Weighted clusters for the transverse-field Ising antiferromagnet on the triangle-decorated quartz net, J = (1, 1), h = 2

Spins 1/2 with Pauli matrices X, Y, Z sit on the infinite quartz net with an extra site joined to both ends of every bond. Its 3D cell has nine sites (A1 to A3, B1 to B6), and A2(0,−1,0) is A2 shifted by (0,−1,0) cells. Each cell's 18 bonds form two symmetry classes:
class 1, J₁ = 1: A1–A2, A1–A2(0,−1,0), A1–A3, A1–A3(−1,−1,0), A2–A3(0,0,1), A2–A3(−1,0,1) (original bonds, making a connected net)
class 2, J₂ = 1: A1–B1, A1–B2, A1–B3, A1–B4, A2–B2, A2–B4(0,1,0), A2–B5, A2–B6, A3–B1(1,1,0), A3–B3, A3–B5(0,0,−1), A3–B6(1,0,−1) (making a connected net)
H = Σ J ZᵢZⱼ − h Σ Xᵢ counts each bond once, with h = 2. Bound the ground-state energy per site, e.

Bounds are rounded outwards (lower ones down, upper ones up). Gaps and percentages come from the printed numbers.

Let z₁, z₂ be the means of ⟨ZZ⟩ over each class and x(A), x(B) those of ⟨X⟩ over each letter's sites. Then e = (2/3)z₁ + (4/3)z₂ − (2/3)x(A) − (4/3)x(B). A site's X term anticommutes with its half of its bonds, of norm 4 at an A site and 1 at a B site. Their squares add, so e ≥ −(1/3)√(2² + 4²) − (2/3)√(2² + 1²) ≥ −2.9815.

Any state bounds e from above. These repeat a unit along the given cell vectors, perhaps with commuting or disjoint gates on top, so that interval arithmetic can evaluate them on the infinite lattice.
optimized unit | repeated by | e ≤
18 unentangled spins | (1,0,0) (0,1,0) (0,0,2) | −2.1666
18 spins with 36 commuting gates exp(−iθSᶻSᶻ), one a bond, in local axes | (1,0,0) (0,1,0) (0,0,2) | −2.2060
one 16-site and two 1-site clusters | (1,0,0) (0,1,0) (0,0,2) | −2.1903
one 16-site and two 1-site clusters joined by four 4-site gates | (1,0,0) (0,1,0) (0,0,2) | −2.2100

For Anderson's cluster bound, spread one cell's total couplings, 6 for z₁, 12 for z₂, −6 for x(A) and −12 for x(B), over the matching terms in a cluster, to make an operator W. Averaged over its symmetry copies, ⟨W⟩ = 9e in the ground state, so e ≥ λ/9 for its lowest eigenvalue λ. The weights can be tuned, and other terms added with weights that cancel over equivalent places, since neither changes that average. These are six of 47 clusters tried with tuned weights, each the best trade-off of bound and simplicity in its size range, except IV, picked as a weaker contrast:
I, A1 with four of its eight neighbours: A1, B1, A3(−1,−1,0), B2, A2
II, A1 with six of its eight neighbours: A1, B1, A3(−1,−1,0), B2, A2, B3, A3
III, A1 with its eight neighbours: A1, B1, B2, B3, B4, A2, A3, A2(0,−1,0), A3(−1,−1,0)
IV, a class-1 hexagon with four of its 30 neighbours: A1, A2, A1(0,1,0), A3(−1,0,0), A2(0,0,−1), A3, B2, B4(0,1,0), B5(0,0,−1), B6(0,0,−1)
V, a class-2 bond with its seven neighbours and two further sites: A1, B1, A3(−1,−1,0), B4, A2(0,−1,0), B3, A3, B2, A2, B6(0,−1,−1), B6(0,−1,0)
VI, a class-2 bond with its seven neighbours and three further sites: A1, B1, A3(−1,−1,0), B4, A2(0,−1,0), B3, A3, B2, A2, B3(−1,−1,0), A1(−1,−1,0), B6(0,−1,−1)

The table has certified lower bounds on e, with the number of free weights in brackets. The gap is from a row's best bound to the best trial state's energy, relative to that energy's magnitude, 2.2100.
cluster | sites | bonds by class | equal weights | tuned weights | added pair terms | added three-site terms | gap | seconds
I | 5 | 2+4 | −2.3197 | −2.2982 (2) | −2.2967 (4) | −2.2967 (6) | 3.9% | 0.1
II | 7 | 3+6 | −2.3103 | −2.2713 (12) | −2.2677 (35) | −2.2677 (126) | 2.6% | 0.7
III | 9 | 4+8 | −2.3070 | −2.2542 (2) | −2.2483 (4) | −2.2483 (6) | 1.7% | 0.5
IV | 10 | 6+8 | −2.3005 | −2.2869 (3) | −2.2831 (7) | −2.2826 (11) | 3.3% | 0.9
V | 11 | 4+10 | −2.3425 | −2.2540 (9) | −2.2446 (40) | not run | 1.6% | 4
VI | 12 | 5+11 | −2.3179 | −2.2505 (24) | not run | not run | 1.8% | 11
On V, tuned weights close 67% of the gap from −2.3425 and added pair terms 7.1%. The 9 sites of III beat the 10 of IV by 0.0343.

Number the sites of III from 1 to 9. Each row's terms share its weight evenly.
for | terms | equal weight | mean in a ground state of that W | tuned weight
z₁ | 1–6, 1–7, 1–8, 1–9 | 6 | −0.465 | 6
z₂ | 1–2, 1–3, 1–4, 1–5 | 6 | −0.163 | 6.7
z₂ | 2–9, 3–6, 4–7, 5–8 | 6 | −0.127 | 5.3
x(A) | 1 | −1.2 | 0.575 | −4.4
x(A) | 6, 7, 8, 9 | −4.8 | 0.846 | −1.6
x(B) | 2, 3, 4, 5 | −12 | 0.957 | −12
Equal weights let x(A) be 0.575 on site 1 but 0.846 on the equivalent site 6. Tuning gives these two terms the weights −4.4 and −0.40, and both means become 0.743 in a mixture of the tuned W's lowest states. With these rounded weights, interval Cholesky factorization proves W ≥ −20.2874, so e ≥ −2.2542.

That optimum still tells apart operators that the lattice makes equivalent. Added terms equalize the set below, the best of up to four tried, using one of the two further free weights.
added terms | mean beforehand | weight
Y₁Y₂, Y₁Y₃, Y₁Y₄, Y₁Y₅ | 0.140 | −1.4
Y₃Y₆, Y₄Y₇, Y₅Y₈, Y₂Y₉ | 0.215 | 1.4
The six earlier weights are now 6, 6.1, 5.9, −4, −2, −12. With this rounding, W ≥ −20.2349, so e ≥ −2.2484, a gain of 0.0058. The table's −2.2483 comes from a separate certificate, with all four free weights tuned to seven decimals.

The best lower bound is the table's entry for V with added pair terms, whose certificate isn't printed. So −2.2446 ≤ e ≤ −2.2100, which is 0.0434 to 0.0780 below the unentangled state's −2.1666.
uncertified mean | optimum of cluster V | best trial state | difference × coefficient in e
z₁ | −0.4637 | −0.5290 | −0.0435
z₂ | −0.1101 | −0.0888 | 0.0284
x(A) | 0.7309 | 0.6470 | 0.0559
x(B) | 0.9759 | 0.9808 | −0.0065
The last column adds up to 0.0343, which differs from cluster V's gap of 0.0346 owing to rounding.

Retuning cluster V, without added terms, at other values of h gives these bounds, beside its uncertified means:
h | e ≥ | z₁ | z₂ | x(A) | x(B)
0.5 | −1.0220 | −0.88 | −0.05 | 0.27 | 0.97
1 | −1.4060 | −0.75 | −0.08 | 0.46 | 0.96
1.5 | −1.8179 | −0.59 | −0.11 | 0.62 | 0.96
2.5 | −2.7080 | −0.36 | −0.12 | 0.82 | 0.97
3 | −3.1747 | −0.29 | −0.12 | 0.87 | 0.98
4 | −4.1309 | −0.20 | −0.10 | 0.93 | 0.99
Used as a trial state at another h, the original ground state has energy e + (−(1/3)x(A) − (2/3)x(B))(h − 2), which can't be below that row's bound. Since e ≤ −2.2100, h = 4 gives (1/3)x(A) + (2/3)x(B) ≤ (−4.1309 + 2.2100)/(−2) ≤ 0.961 and h = 1 gives (1/3)x(A) + (2/3)x(B) ≥ (−1.4060 + 2.2100)/1 ≥ 0.804.